29 free fermions in a polyomino of 16 squares

· A B C ·
D E F G H
I J K L M
N · O P ·

A to P are unit squares. Spinless fermions fill the lowest 29 levels λₙ of the continuum −∇² in their union, which has hard walls. Bound each level and the total energy. Which level is sin πx sin πy?

Bounds are rounded outwards (lower ones down, upper ones up). Gaps and percentages come from the printed bounds.

With area 16, the Li–Yau bound on the sum is 2π×29²/16 ≥ 330.2. Cutting the region into rectangles, and freeing each side that isn't entirely wall, lowers every level. A rectangle's levels are π² times the sum of (half-waves/length)² along x and y:

piece | size | hard on | levels/π²
ABC | 3×1 | left, right, top | (1/3)² + (1/2)² = 13/36; (2/3)² + (1/2)² = 25/36; 1 + (1/2)² = 5/4; (4/3)² + (1/2)² = 73/36; (1/3)² + (3/2)² = 85/36; too high: (2/3)² + (3/2)² = 97/36
DEFGHIJKLM | 5×2 | left, right | (1/5)² + 0 = 1/25; (2/5)² + 0 = 4/25; (1/5)² + (1/2)² = 29/100; (3/5)² + 0 = 9/25; (2/5)² + (1/2)² = 41/100; (3/5)² + (1/2)² = 61/100; (4/5)² + 0 = 16/25; (4/5)² + (1/2)² = 89/100; 1 + 0 = 1; (1/5)² + 1 = 26/25; (2/5)² + 1 = 29/25; 1 + (1/2)² = 5/4; (3/5)² + 1 = 34/25; (6/5)² + 0 = 36/25; (4/5)² + 1 = 41/25; (6/5)² + (1/2)² = 169/100; (7/5)² + 0 = 49/25; 1 + 1 = 2; (7/5)² + (1/2)² = 221/100; (1/5)² + (3/2)² = 229/100; (2/5)² + (3/2)² = 241/100; too high: (6/5)² + 1 = 61/25
N | 1×1 | left, right, bottom | 1 + (1/2)² = 5/4; too high: 1 + (3/2)² = 13/4
OP | 2×1 | left, right, bottom | (1/2)² + (1/2)² = 1/2; 1 + (1/2)² = 5/4; too high: (1/2)² + (3/2)² = 5/2

Hard partitions raise every level:

piece | size | levels/π²
ABC | 3×1 | (1/3)² + 1 = 10/9; (2/3)² + 1 = 13/9; 1 + 1 = 2; (4/3)² + 1 = 25/9; too high: (5/3)² + 1 = 34/9
DEFGHIJKLM | 5×2 | (1/5)² + (1/2)² = 29/100; (2/5)² + (1/2)² = 41/100; (3/5)² + (1/2)² = 61/100; (4/5)² + (1/2)² = 89/100; (1/5)² + 1 = 26/25; (2/5)² + 1 = 29/25; 1 + (1/2)² = 5/4; (3/5)² + 1 = 34/25; (4/5)² + 1 = 41/25; (6/5)² + (1/2)² = 169/100; 1 + 1 = 2; (7/5)² + (1/2)² = 221/100; (1/5)² + (3/2)² = 229/100; (2/5)² + (3/2)² = 241/100; (6/5)² + 1 = 61/25; (3/5)² + (3/2)² = 261/100; (8/5)² + (1/2)² = 281/100; (4/5)² + (3/2)² = 289/100; (7/5)² + 1 = 74/25; 1 + (3/2)² = 13/4; (9/5)² + (1/2)² = 349/100; too high: (8/5)² + 1 = 89/25
N | 1×1 | 1 + 1 = 2; too high: 1 + 2² = 5
OP | 2×1 | (1/2)² + 1 = 5/4; 1 + 1 = 2; (3/2)² + 1 = 13/4; too high: (1/2)² + 2² = 17/4

Crouzeix–Raviart levels μₙ on triangles of diameter at most h give 1/λₙ ≤ 1/μₙ + (0.1893h)² (Liu). This proves λ₃₁ ≥ 30.6, which lets the Lehmann–Goerisch method turn 30 piecewise polynomial Ritz functions into lower bounds. Level by level, there are four lower bounds and two upper ones:

n | ≥ cut | ≥ enclosing 5×4 box | ≥ Liu | ≥ Lehmann | ≤ Ritz | ≤ partitioned
1 | 0.39 | 1.01 | 1.52 | 1.53063 | 1.53064 | 2.87
2 | 1.57 | 2.19 | 3.19 | 3.20833 | 3.20835 | 4.05
3 | 2.86 | 2.86 | 4.09 | 4.10957 | 4.10959 | 6.03
4 | 3.55 | 4.04 | 5.23 | 5.25190 | 5.25191 | 8.79
5 | 3.56 | 4.16 | 6.59 | 6.62588 | 6.62589 | 10.27
6 | 4.04 | 5.94 | 7.03 | 7.06469 | 7.06471 | 10.97
7 | 4.93 | 6.02 | 8.95 | 9.00600 | 9.00602 | 11.45
8 | 6.02 | 6.93 | 9.74 | 9.82108 | 9.82111 | 12.34
9 | 6.31 | 7.13 | 10.68 | 10.75796 | 10.75800 | 12.34
10 | 6.85 | 8.78 | 11.08 | 11.14169 | 11.14171 | 13.43
11 | 8.78 | 9.10 | 11.63 | 11.70039 | 11.70041 | 14.26
12 | 9.86 | 10.26 | 13.22 | 13.30546 | 13.30549 | 16.19
13 | 10.26 | 10.48 | 14.62 | 14.71944 | 14.71947 | 16.68
14 | 11.44 | 11.44 | 15.12 | 15.22144 | 15.22147 | 19.74
15 | 12.33 | 11.86 | 15.92 | 16.04492 | 16.04495 | 19.74
16 | 12.33 | 12.33 | 16.24 | 16.36158 | 16.36161 | 19.74
17 | 12.33 | 13.42 | 16.92 | 17.07188 | 17.07191 | 19.74
18 | 12.33 | 14.82 | 19.44 | 19.65105 | 19.65113 | 21.82
19 | 13.42 | 15.42 | 19.60 | 19.73920 | 19.73921 | 22.61
20 | 14.21 | 15.81 | 20.55 | 20.73324 | 20.73328 | 23.79
21 | 16.18 | 16.18 | 21.09 | 21.31678 | 21.31685 | 24.09
22 | 16.67 | 16.67 | 22.49 | 22.73622 | 22.73636 | 25.76
23 | 19.34 | 17.00 | 23.10 | 23.37391 | 23.37409 | 27.42
24 | 19.73 | 18.97 | 23.88 | 24.17262 | 24.17278 | 27.74
25 | 20.01 | 19.73 | 24.60 | 24.85072 | 24.85106 | 28.53
26 | 21.81 | 19.76 | 26.34 | 26.65275 | 26.65330 | 29.22
27 | 22.60 | 19.96 | 26.78 | 27.07576 | 27.07659 | 32.08
28 | 23.30 | 21.73 | 27.03 | 27.37152 | 27.37200 | 32.08
29 | 23.78 | 21.81 | 28.43 | 28.76223 | 28.76402 | 34.45

Below, bracketing sums the cut and partitioned columns, and the finer Liu row and the last row sum theirs. The other rows are separate runs. Rows with a polynomial degree use Lehmann–Goerisch and Ritz, on meshes that are plain or graded towards the re-entrant corners. Liu's totals are compared with the last upper bound.

method | size | total ≥ | total ≤ | gap/upper | time
bracketing | 4 and 4 pieces | 340 | 549 | 38% | –
Liu, h = 0.35 | 728 edges | 404.3 | – | 12% | 0.2 s
Liu, h = 0.088 | 12128 edges | 455.1 | – | 0.93% | 4.8 s
degree 2 | 217 functions | no bound, as Ritz value 30 is 31.03 | 478.5 | – | 30 ms
degree 3 | 517 functions | 452.1 | 460.6 | 1.8% | 90 ms
degree 3, graded | 1027 functions | 455.6 | 460.0 | 0.96% | 0.2 s
degree 5, graded | 4401 functions | 459.3788 | 459.3840 | 0.0011% | 0.8 s

The function sin πx sin πy vanishes on every grid line, so 2π² = 19.739… is an exact level. Only the enclosure of λ₁₉ contains it, so it is that level, and simple. It has 16 nodal domains, where Courant's theorem allows 19.